A band-filling lower bound for the infinite-U Hubbard model on the zigzag ladder at n = 5/6

Spin-½ electrons move on an infinite one-dimensional lattice, and the operators c are projected so that no site is doubly occupied. The bonds are of two types:
  α (first neighbours): j–(j+1), with t = 1
  β (second neighbours): j–(j+2), with t = 0.3
Each site has four bonds.

  H = −Σ_bonds t T_ij,

with T_ij = Σ_σ (c†_iσ c_jσ + h.c.) and n_i = n_i↑ + n_i↓. There are n = 5/6 electrons per site, and e is the ground-state energy per site. How well does Pauli's principle for the projected operators bound e?

Bounds are rounded outwards (lower ones down, upper ones up), and a tiny safety margin can shift even round values. Gaps and percentages come from the printed numbers.

All sites are equivalent, so a ground state averaged over lattice symmetries and spin rotations has ⟨n_iσ⟩ = 5/12. The projected operators obey {c_iσ, c†_jσ} = δ_ij (1 − n_i,−σ), so a level ε of the hopping matrix holds at most 7/12 of an electron of each spin. For any μ,
  e ≥ (5/6)μ + 2 avg f(ε), with f = min(0, τ) and τ = (7/12)(ε − μ),
where avg is the mean over the levels.

The band is ε = −2 cos k − 0.6 cos 2k. Let w sum the products of t over the walks of j steps from the origin to each site. By j:
    1: 1 on (−1), (1); 0.3 on (−2), (2). Σw² = 2.18.
    2: 2.18 on (0); 1 on (−2), (2); 0.6 on (−3), (−1), (1), (3); 0.09 on (−4), (4). Σw² = 8.2086.
    3: 3.54 on (−1), (1); 1.881 on (−2), (2); 1.8 on (0); 1.27 on (−3), (3); 0.9 on (−4), (4); 0.27 on (−5), (5); 0.027 on (−6), (6). Σw² = 40.37258.
    4: 8.2086 on (0); 5.62 on (−2), (2); 5.124 on (−1), (1); 3.924 on (−3), (3); 2.1124 on (−4), (4); 1.308 on (−5), (5); 0.54 on (−6), (6); 0.108 on (−7), (7); 0.0081 on (−8), (8). Σw² ≈ 226.81.
    5: 16.543 on (−1), (1); 13.62 on (0); 12.1443 on (−2), (2); 9.662 on (−3), (3); 7.08 on (−4), (4); 3.862 on (−5), (5); 2.05215 on (−6), (6); 0.9405 on (−7), (7); 0.27 on (−8), (8); 0.0405 on (−9), (9); 0.00243 on (−10), (10). Σw² ≈ 1354.9.
The moment M_j = avg ε^j is (−1)^j w at the start, and M_2j = Σw². These and longer walks give M_1 = 0, M_2 = 2.18, M_3 = −1.8, M_4 = 8.2086, M_5 = −13.62, M_6 = 40.37258, M_7 = −86.7006 and M_8 ≈ 226.81. Numbers marked ≈ are rounded from exact fractions, which the later steps use.

A site's |t| add up to 2.6, so x = ε/2.6 lies in [−1, 1], and any polynomial p(x) ≤ f there gives a bound. It suffices that p ≤ 0 and p ≤ τ, which exact root isolation confirms. The mean of x^j is M_j/2.6^j, shown rounded where it is long.
  μ = 0.7: τ = (7/12)ε − 49/120, p = −0.603x² + 1.083x − 0.487, and 7/12 + 2(−0.487 − 0.603 × 109/338) gives e ≥ −0.7796.
  μ = 1.1: τ = (7/12)ε − 77/120, p = −0.643x⁴ − 0.879x³ − 0.141x² + 1.625x − 0.653, and 11/12 + 2(−0.653 − 0.141 × 109/338 − 0.879 × (−0.10241) − 0.643 × 0.17963) gives e ≥ −0.5313.
  μ = 1.3: τ = (7/12)ε − 91/120, p = −1.345x⁶ − 2.415x⁵ − 0.703x⁴ + 0.651x³ + 0.25x² + 1.473x − 0.777, and 13/12 + 2(−0.777 + 0.25 × 109/338 + 0.651 × (−0.10241) − 0.703 × 0.17963 − 2.415 × (−0.11463) − 1.345 × 0.13069) gives e ≥ −0.4933.
For the last, with each entry rounded from its exact value:
ε | τ | f | p
−2.6 | −2.275 | −2.275 | −2.284
−1.95 | −1.896 | −1.896 | −1.904
−1.3 | −1.517 | −1.517 | −1.522
−0.65 | −1.138 | −1.138 | −1.141
0 | −0.758 | −0.758 | −0.777
0.65 | −0.379 | −0.379 | −0.388
1.3 | 0 | 0 | −0.037
1.95 | 0.379 | 0 | −0.292
2.6 | 0.758 | 0 | −2.866

Upper bounds come from trial states. Uncorrelated sites, filled at random, have energy 0. A Fermi sea with one fixed spin direction on each site (a net spin of 0.42 per site) gives e ≤ −0.2376. Matrix-product states of bond dimension 16, 40 and 100 give e ≤ −0.3588, −0.3599 and −0.3602. A gap is the distance from a lower bound to −0.3602, relative to the energy 0.3602 gained over the uncorrelated sites.

Higher degrees use longer walks:
highest degree allowed | μ | lower bound | gap | seconds
2 | 0.7 | −0.7796 | 116% | 0.1
4 | 1.1 | −0.5313 | 48% | <0.1
6 | 1.3 | −0.4933 | 37% | 0.2
8 | 1.3 | −0.4799 | 33% | 0.3
12 | 1.35 | −0.4743 | 32% | 0.3
16 | 1.37 | −0.4735 | 31% | 0.5
24 | 1.38 | −0.4730 | 31% | 1

Without the projection, the degree-24 bound on the free band is −1.3284, a gap of 269%. The table's last row closes 88% of that.

Anderson's bound instead spreads one cell of H − μN over equivalent terms of an operator h on the sites 0 1 2 3 4 5, numbered from 1, and takes its lowest level over all particle numbers. The best weights, at μ = 2.21, round to
  h = −0.35(T_12 + T_56)/2 − 0.39(T_23 + T_45)/2 − 0.26 T_34 − 0.11(T_13 + T_46)/2 − 0.19(T_24 + T_35)/2 − 0.37(n_1 + n_6)/2 − 0.81(n_2 + n_5)/2 − 1.03(n_3 + n_4)/2.
With 0, 1, 2, … electrons the lowest levels are about 0.00, −0.96, −1.59, −1.97, −2.17, −2.229, −2.210. The proved minimum gives e ≥ −2.2293 + 2.21 × 5/6 ≥ −0.3877. A separate certificate, not shown, has less rounded coefficients, and its own minimum over all particle numbers gives −0.3876.
Below, n varies, and new upper bounds are from mean-field states.
n | no projection | degree 24 | cluster | upper bound
1/8 | −0.3222 | −0.3216 | −0.3251 | −0.3111
1/4 | −0.6236 | −0.6154 | −0.5854 | −0.5456
1/2 | −1.0937 | −0.9531 | −0.7813 | −0.6366
3/4 | −1.3143 | −0.6882 | −0.5364 | −0.3547
5/6 | −1.3284 | −0.4730 | −0.3876 | −0.3602
7/8 | −1.3248 | −0.3567 | −0.2907 | −0.1785
The cluster beats the degree-24 bound at n = 1/4, 1/2, 3/4, 5/6 and 7/8.

Result: −0.3876 ≤ e ≤ −0.3602, a gap of 7.6%. The lower bound comes from the separate certificate for the cluster. The best mean-field energy found, −0.2376, is too high by 0.1226 to 0.1500.